Bounds from concavity in the t–J model on the ladder with unequal legs at n = 5/8

Spin-½ electrons move on an infinite one-dimensional lattice with sites A and B in each cell, and the operators c are projected so that no site is doubly occupied. Each cell's bonds, with the far end's cell offset in brackets, are of three types:
  α (one leg): A–A(1), with t = 1, J = 0.2
  β (the other leg): B–B(1), with t = 0.5, J = 0.05
  γ (rungs): A–B, with t = 0.25, J = 0.01
Each site has three bonds.

  H = Σ_bonds [−t T_ij + J(S_i·S_j − (1/4) n_i n_j)],

with T_ij = Σ_σ (c†_iσ c_jσ + h.c.), n_i = n_i↑ + n_i↓ and S_i the spin at i. There are n = 5/8 electrons per site, or 5/4 per cell, and e is the ground-state energy per site. Let x = 0.5 be the hopping on the β bonds. What do energy bounds at other values of x prove about w = ⟨∂H/∂x⟩ per site, in any ground state at x = 0.5?

Bounds on e and w are rounded outwards (lower ones down, upper ones up). Gaps come from the printed numbers.

Here w = −0.5⟨T_ij on β bonds⟩, averaged over equivalent terms. The ground state at x = 0.5 is a trial state at any other x, so e(x) ≤ e(0.5) + (x − 0.5)w. A lower bound at a larger x therefore limits w from below, and one at a smaller x from above.

Lower bounds come from Anderson's argument. In a symmetry-averaged state equivalent terms have equal means, so one cell of H − μ Σ n_i has the same mean as any cluster operator h with the same total coefficient for each type of term. That mean is at least the lowest level of h over all particle numbers. The coefficients are optimized on the sites A0 B0 A1 B1 A2, and then on A0 B0 A1 B1 A2 B2 A3 B3 A4 B4, there with T_ij and S_i·S_j allowed on further pairs, in 9 s a point. Sites are named by position, so B1 is site B of cell 1. Upper bounds are from matrix-product states of bond dimension up to 56. The gap between the two is given relative to the energy that the upper bound gains over uncorrelated sites, filled at random.

At x = 0.5, with sites numbered from 1 as listed, the coefficients on five sites, at μ = 0.9, round to
  h = −0.8 T_13 − 0.2 T_35 − 0.5 T_24 − 0.11 T_12 − 0.14 T_34 − 0.08 S_1·S_3 + 0.28 S_3·S_5 + 0.05 S_2·S_4 − 0.04 S_1·S_2 + 0.05 S_3·S_4 − 0.77 n_1 n_3 + 0.72 n_3 n_5 − 0.0125 n_2 n_4 − 0.05 n_1 n_2 + 0.0475 n_3 n_4 + 0.17 n_1 − 0.58 n_3 − 0.49 n_5 − 0.42 n_2 − 0.48 n_4.
With 0, 1, 2, … electrons the lowest levels are about 0.00, −1.20, −2.11, −2.301, −2.300, −2.12. The proved minimum gives e ≥ [−2.3006 + 0.9 × 1.25]/2 ≥ −0.588.

At x = 1, the coefficients on five sites, at μ = 1.68, round to
  h = −0.69 T_13 − 0.31 T_35 − T_24 − 0.11 T_12 − 0.14 T_34 + 0.12 S_1·S_3 + 0.08 S_3·S_5 + 0.05 S_2·S_4 + 0.01 S_1·S_2 − 0.17 n_1 n_3 + 0.12 n_3 n_5 − 0.0125 n_2 n_4 − 0.0125 n_1 n_2 + 0.01 n_3 n_4 − 0.45 n_1 − 0.84 n_3 − 0.39 n_5 − 0.83 n_2 − 0.85 n_4.
The levels are about 0.00, −1.87, −3.28, −3.704, −3.705, −3.57. The proved minimum gives e ≥ [−3.7052 + 1.68 × 1.25]/2 ≥ −0.803. A separate certificate, not shown, has less rounded coefficients, and its own minimum over all particle numbers gives −0.802.

The table's other lower bounds, including all those on 10 sites, come from separate certificates that are not shown. Unless stated otherwise, what follows uses the better lower bound in each row.
x | lower bound, 5 sites | lower bound, 10 sites | upper bound | uncorrelated sites | gap
0 | −0.420 | −0.388 | – | – | –
0.125 | −0.450 | −0.406 | – | – | –
0.25 | −0.492 | −0.438 | −0.410 | −0.013 | 7.1%
0.375 | −0.539 | −0.473 | – | – | –
0.5 | −0.588 | −0.508 | −0.475 | −0.013 | 7.1%
0.75 | −0.691 | −0.582 | – | – | –
1 | −0.802 | −0.660 | −0.618 | −0.013 | 6.9%
1.5 | −1.049 | −0.819 | – | – | –
2 | −1.297 | −0.981 | – | – | –

The chords from x = 0.5 are:
  to 0: w ≤ (−0.475 + 0.388)/0.5 ≤ −0.174
  to 0.125: w ≤ (−0.475 + 0.406)/0.375 ≤ −0.184
  to 0.25: w ≤ (−0.475 + 0.438)/0.25 ≤ −0.148
  to 0.375: w ≤ (−0.475 + 0.473)/0.125 ≤ −0.016
  to 0.75: w ≥ (−0.582 + 0.475)/0.25 ≥ −0.428
  to 1: w ≥ (−0.660 + 0.475)/0.5 ≥ −0.370
  to 1.5: w ≥ (−0.819 + 0.475) ≥ −0.344
  to 2: w ≥ (−0.981 + 0.475)/1.5 ≥ −0.338
So −0.338 ≤ w ≤ −0.184, from x = 2 and 0.125. The trial state has −0.273 (uncertified). With five sites the range is −0.548 to −0.110. The short chord to 0.75 is not the best, and over so small a step the gap 0.033 amounts to 0.13 in w.

At x = 0.25 the best chords go to 2 and 0: w ≥ (−0.981 + 0.410)/1.75 ≥ −0.327 and w ≤ (−0.410 + 0.388)/0.25 ≤ −0.088, against −0.240 in the trial state.
At x = 1 the best chords go to 2 and 0.125: w ≥ (−0.981 + 0.618) ≥ −0.363 and w ≤ (−0.618 + 0.406)/0.875 ≤ −0.242, against −0.293 in the trial state.
These two ranges overlap, so they do not prove that w changes at all. Concavity also fills in the table: e(0.625) is at least the average of −0.508 and −0.582, so at least −0.545, and at most −0.475 + 0.125 × (−0.184) ≤ −0.498.